Keeping one direction of a positive remainder for a quadratic-plus-quartic potential in three dimensions

(a) A particle in three dimensions has H = −∇² + V with V = r⁴/2 + r²/4 (ħ²/2m = 1). E₀ is its lowest energy with angular momentum ℓ = 2. Compare V with a solvable potential, then improve that bound by the Cauchy–Schwarz inequality.
(b) As in (a), with V = r⁴/2 + r²/2.
(c) As in (a), with V = r⁴/2 + 2r².

Bounds are rounded outwards (lower ones down, upper ones up). Percentages come from the rounded numbers as printed.

(a) Writing ψ = r²Yf(r), with Y a spherical harmonic, makes f a radial function in 7 dimensions, with ∇²f = f″ + 6f′/r and weight r⁶.

With the harmonic potential V₀ = 49r²/16, H₀ has levels eₙ = (7/4)(4n + 7). It has φ = e^(−7r²/8) at energy e₀ = 49/4 and a gap Δ = 7 above it. The remainder P = V − V₀ + 4 is nonnegative,
  V − V₀ + 4 = r⁴/2 − 45r²/16 + 4 = (1/2)(r² − 45/16)² + 23/512 ≥ 0
and dropping it gives E₀ ≥ 49/4 − 4 = 33/4.

Keep instead P ≥ |Pφ⟩⟨Pφ|/⟨P⟩ and H₀ ≥ e₀ + Δ(1 − |φ⟩⟨φ|). Their sum exceeds e₀ by at least the lower eigenvalue δ of a 2 × 2 matrix on the span of φ and Pφ, with trace Δ + ⟨P²⟩/⟨P⟩ and determinant Δ⟨P⟩. Averaging over the normalized φ², ⟨rⁿ⁺²⟩/⟨rⁿ⟩ = 2(n + 7)/7, so ⟨r²⟩ = 2, ⟨r⁴⟩ = 36/7, ⟨r⁶⟩ = 792/49 and ⟨r⁸⟩ = 20592/343. Then
  ⟨P⟩ = ⟨r⁴/2 − 45r²/16 + 4⟩ = 18/7 − 45/8 + 4 = 53/56
  ⟨P²⟩ = ⟨r⁸/4 − 45r⁶/16 + 3049r⁴/256 − 45r²/2 + 16⟩ = 5148/343 − 4455/98 + 27441/448 − 45 + 16 = 39553/21952
  trace = 7 + (39553/21952)/(53/56) = 184985/20776 and determinant = 53/8
so E₀ ≥ 33/4 + δ = 33/4 + 184985/41552 − √((184985/41552)² − 53/8) > 9.069. From above, φ itself gives E₀ ≤ 33/4 + 53/56 = 515/56 < 9.197.

Take f = (1 + 3r²/4)φ with φ = e^(−9r²/8), so that f′/φ = −27r³/16 − 3r/4. Averaging over the normalized φ², ⟨rⁿ⁺²⟩/⟨rⁿ⟩ = 2(n + 7)/9, so ⟨r²⟩ = 14/9, ⟨r⁴⟩ = 28/9, ⟨r⁶⟩ = 616/81 and ⟨r⁸⟩ = 16016/729. Then
  norm = ⟨9r⁴/16 + 3r²/2 + 1⟩ = 7/4 + 7/3 + 1 = 61/12
  kinetic = ⟨729r⁶/256 + 81r⁴/32 + 9r²/16⟩ = 693/32 + 63/8 + 7/8 = 973/32
  potential = ⟨9r⁸/32 + 57r⁶/64 + 7r⁴/8 + r²/4⟩ = 1001/162 + 1463/216 + 49/18 + 7/18 = 10409/648
and E₀ ≤ (973/32 + 10409/648)/(61/12) < 9.142.

So 9.069 ≤ E₀ ≤ 9.142, a gap of 0.80% of the height above the bottom of the well. Numerically (uncertified) E₀ ≈ 9.1355. On the same scale the lower bounds 8.250 and 9.069 miss it by 9.7% and 0.73%, and the upper bounds 9.197 and 9.142 by 0.67% and 0.071%. The projection recovers 92% of what dropping P lost.

(b) With the harmonic potential V₀ = 4r², H₀ has levels eₙ = 2(4n + 7). It has φ = e^(−r²) at energy e₀ = 14 and a gap Δ = 8 above it. The remainder P = V − V₀ + 49/8 is nonnegative,
  V − V₀ + 49/8 = r⁴/2 − 7r²/2 + 49/8 = (1/2)(r² − 7/2)² ≥ 0
and dropping it gives E₀ ≥ 14 − 49/8 = 63/8.

Averaging over the normalized φ², ⟨rⁿ⁺²⟩/⟨rⁿ⟩ = (n + 7)/4, so ⟨r²⟩ = 7/4, ⟨r⁴⟩ = 63/16, ⟨r⁶⟩ = 693/64 and ⟨r⁸⟩ = 9009/256. Then
  ⟨P⟩ = ⟨r⁴/2 − 7r²/2 + 49/8⟩ = 63/32 − 49/8 + 49/8 = 63/32
  ⟨P²⟩ = ⟨r⁸/4 − 7r⁶/2 + 147r⁴/8 − 343r²/8 + 2401/64⟩ = 9009/1024 − 4851/128 + 9261/128 − 2401/32 + 2401/64 = 5873/1024
  trace = 8 + (5873/1024)/(63/32) = 3143/288 and determinant = 63/4
so E₀ ≥ 63/8 + δ = 63/8 + 3143/576 − √((3143/576)² − 63/4) > 9.586. From above, φ itself gives E₀ ≤ 63/8 + 63/32 = 315/32 < 9.844.

Take f = (1 + 3r²/4)φ with φ = e^(−9r²/8), so that f′/φ = −27r³/16 − 3r/4. Averaging over the normalized φ², ⟨rⁿ⁺²⟩/⟨rⁿ⟩ = 2(n + 7)/9, so ⟨r²⟩ = 14/9, ⟨r⁴⟩ = 28/9, ⟨r⁶⟩ = 616/81 and ⟨r⁸⟩ = 16016/729. Then
  norm = ⟨9r⁴/16 + 3r²/2 + 1⟩ = 7/4 + 7/3 + 1 = 61/12
  kinetic = ⟨729r⁶/256 + 81r⁴/32 + 9r²/16⟩ = 693/32 + 63/8 + 7/8 = 973/32
  potential = ⟨9r⁸/32 + 33r⁶/32 + 5r⁴/4 + r²/2⟩ = 1001/162 + 847/108 + 35/9 + 7/9 = 6055/324
and E₀ ≤ (973/32 + 6055/324)/(61/12) < 9.658.

So 9.586 ≤ E₀ ≤ 9.658, a gap of 0.75% of the height above the bottom of the well. Numerically (uncertified) E₀ ≈ 9.6490. On the same scale the lower bounds 7.875 and 9.586 miss it by 18% and 0.65%, and the upper bounds 9.844 and 9.658 by 2.0% and 0.093%. The projection recovers 96% of what dropping P lost.

(c) With the harmonic potential V₀ = 4r², H₀ has levels eₙ = 2(4n + 7). It has φ = e^(−r²) at energy e₀ = 14 and a gap Δ = 8 above it. The remainder P = V − V₀ + 2 is nonnegative,
  V − V₀ + 2 = r⁴/2 − 2r² + 2 = (1/2)(r² − 2)² ≥ 0
and dropping it gives E₀ ≥ 14 − 2 = 12.

Averaging over the normalized φ², ⟨rⁿ⁺²⟩/⟨rⁿ⟩ = (n + 7)/4, so ⟨r²⟩ = 7/4, ⟨r⁴⟩ = 63/16, ⟨r⁶⟩ = 693/64 and ⟨r⁸⟩ = 9009/256. Then
  ⟨P⟩ = ⟨r⁴/2 − 2r² + 2⟩ = 63/32 − 7/2 + 2 = 15/32
  ⟨P²⟩ = ⟨r⁸/4 − 2r⁶ + 6r⁴ − 8r² + 4⟩ = 9009/1024 − 693/32 + 189/8 − 14 + 4 = 785/1024
  trace = 8 + (785/1024)/(15/32) = 925/96 and determinant = 15/4
so E₀ ≥ 12 + δ = 12 + 925/192 − √((925/192)² − 15/4) > 12.406. From above, φ itself gives E₀ ≤ 12 + 15/32 = 399/32 < 12.469.

Take f = (1 + r²/2)φ with φ = e^(−5r²/4), so that f′/φ = −5r³/4 − 3r/2. Averaging over the normalized φ², ⟨rⁿ⁺²⟩/⟨rⁿ⟩ = (n + 7)/5, so ⟨r²⟩ = 7/5, ⟨r⁴⟩ = 63/25, ⟨r⁶⟩ = 693/125 and ⟨r⁸⟩ = 9009/625. Then
  norm = ⟨r⁴/4 + r² + 1⟩ = 63/100 + 7/5 + 1 = 303/100
  kinetic = ⟨25r⁶/16 + 15r⁴/4 + 9r²/4⟩ = 693/80 + 189/20 + 63/20 = 1701/80
  potential = ⟨r⁸/8 + r⁶ + 5r⁴/2 + 2r²⟩ = 9009/5000 + 693/125 + 63/10 + 14/5 = 82229/5000
and E₀ ≤ (1701/80 + 82229/5000)/(303/100) < 12.445.

So 12.406 ≤ E₀ ≤ 12.445, a gap of 0.31% of the height above the bottom of the well. Numerically (uncertified) E₀ ≈ 12.4403. On the same scale the lower bounds 12.000 and 12.406 miss it by 3.5% and 0.28%, and the upper bounds 12.469 and 12.445 by 0.23% and 0.038%. The projection recovers 92% of what dropping P lost.